The order of 2 forms of F₂Ge, by two-sided energy bounds

A. GeF₂ lies in the yz plane, with z pointing from Ge along the bisector of its two equal bonds. It has Ge–F = 1.76 Å and ∠FGeF = 97°. Its state is the lowest ¹A₁ in C₂v, from 10a₁² 6b₂² 11a₁² 4b₁² 2a₂² 7b₂² 12a₁².
B. GeF₂ lies in the yz plane, with z pointing from Ge along the bisector of its two equal bonds. It has Ge–F = 1.76 Å and ∠FGeF = 115°. Its state is the lowest ³B₁ in C₂v, from 10a₁² 6b₂² 4b₁² 11a₁² 2a₂² 7b₂² 12a₁¹ 5b₁¹.

At each geometry Ĥ is the Coulomb Hamiltonian of 14 electrons (36 more are frozen) in 10 orbitals: the highest occupied orbitals of restricted Hartree–Fock in cc-pVTZ, and the virtual combinations that complete the STO-3G space by largest overlap. Its rounded integrals define a finite-basis problem, not the continuum one. Bound the energy differences, in mEh, from k Lanczos steps on each Hartree–Fock (HF) determinant. Bounds are rounded outwards. Widths are taken from the printed bounds; other table entries, intermediate steps and diagnostics use unrounded values.

As exceptions, Ritz differences, bounds on differences and percentages based on them come from bounds that are already rounded. The percentage after “at least” is rounded down.

Count each spectrum from its own HF energy (−2274.439 Eh for A), so that the first Lanczos element is a₁ = 0. Later diagonal elements are a_k, and off-diagonal ones b_k. β is the second level rounded down, proved by an untimed Cholesky factorization of the whole matrix with its lowest state lifted. Percentages are the largest uncertified weights of excitations.
form | HF energy | states | second level | β | largest part of b₁² | b₁ | a₂ | b₂
A | 0 | 1294 | 80% 4b₁ → 5b₁ | 348 | 8.8% 12a₁² → 8b₂² | 229.28 | 1509.33 | 796.10
B | 102.85267 | 1748 | 81% 11a₁ → 12a₁ | 215 | 12% 10a₁ 6b₂ → 13a₁ 8b₂ | 187.68 | 1549.54 | 662.34

The lowest Ritz value U is an upper bound, and Temple's U − σ²/(β − U) a lower one. Lehmann's, the best from the same moments, is the lowest level after adding the diagonal element that makes β an eigenvalue. Take k = 2. For A, U = 1509.33/2 − √(1509.33²/4 + 229.28²) ≈ −34.06, with the residual σ = 796.10×34.06/√(229.28² + 34.06²) = 116.98, so Temple gives −34.06 − 116.98²/382.06 ≈ −69.9. Lehmann's extra element is 348 + 796.10²/(1509.33 − 348 + 229.28²/348) = 830.9, which gives −61.2. For B, U = 1549.54/2 − √(1549.54²/4 + 187.68²) ≈ −22.41, with the residual σ = 662.34×22.41/√(187.68² + 22.41²) = 78.53, so Temple gives −22.41 − 78.53²/237.41 ≈ −48.4. Lehmann's extra element is 215 + 662.34²/(1549.54 − 215 + 187.68²/215) = 507.8, which gives −44.2.

To enclose the difference between B and A (uncertified, 119.1), start from that of the HF energies, add a bound on the first one's correlation energy, and subtract the opposite bound on the second's. The correlation energies shown use Lehmann's bound:
k | ms | correlation, A | correlation, B | Ritz difference (no bound) | Temple | Lehmann | width/difference
1 | 4 | [−151.1, 0] | [−163.9, 0] | 102.9 | [−61.1, 254.0] | [−61.1, 254.0] | 2.6
2 | 8 | [−61.2, −34.0] | [−44.2, −22.4] | 114.5 | [88.4, 150.4] | [92.6, 141.7] | 0.41
3 | 12 | [−48.4, −39.4] | [−31.1, −24.9] | 117.35 | [108.1, 132.7] | [111.1, 126.4] | 0.13
4 | 15 | [−45.2, −41.2] | [−28.4, −25.7] | 118.35 | [113.1, 127.0] | [115.6, 122.4] | 0.057
6 | 23 | [−43.45, −42.56] | [−26.92, −26.49] | 118.92 | [118.20, 121.31] | [118.49, 119.82] | 0.011
8 | 31 | [−42.99, −42.85] | [−26.73, −26.62] | 119.08 | [118.77, 119.47] | [118.97, 119.23] | 0.0022

Against the uncertified −42.93 and −26.68, the printed upper bounds at k = 4 are off by 1.73 and 0.98, which cancel to 0.75 in their difference. In the enclosure they add, along with Lehmann's 2.27 and 1.72, to 6.7 before its own rounding. The first row to prove that B lies above A is k = 2. Correlation within this space raises the difference by at least 15%.

form | largest weights (uncertified) | correlation, k = 8 | above A | kJ/mol | CCSD(T), kJ/mol
A | 96% RHF | [−42.99, −42.85] | 0 | 0 | 0
B | 97% ROHF | [−26.73, −26.62] | [118.97, 119.23] | [312.35, 313.04] | 334.1

No other symmetry of the same spin in this space falls below these bounds. The last column, uncertified, correlates the valence electrons in all of cc-pVTZ. It puts B 6.8% above the middle of its interval, an effect of the small space that the bounds do not cover.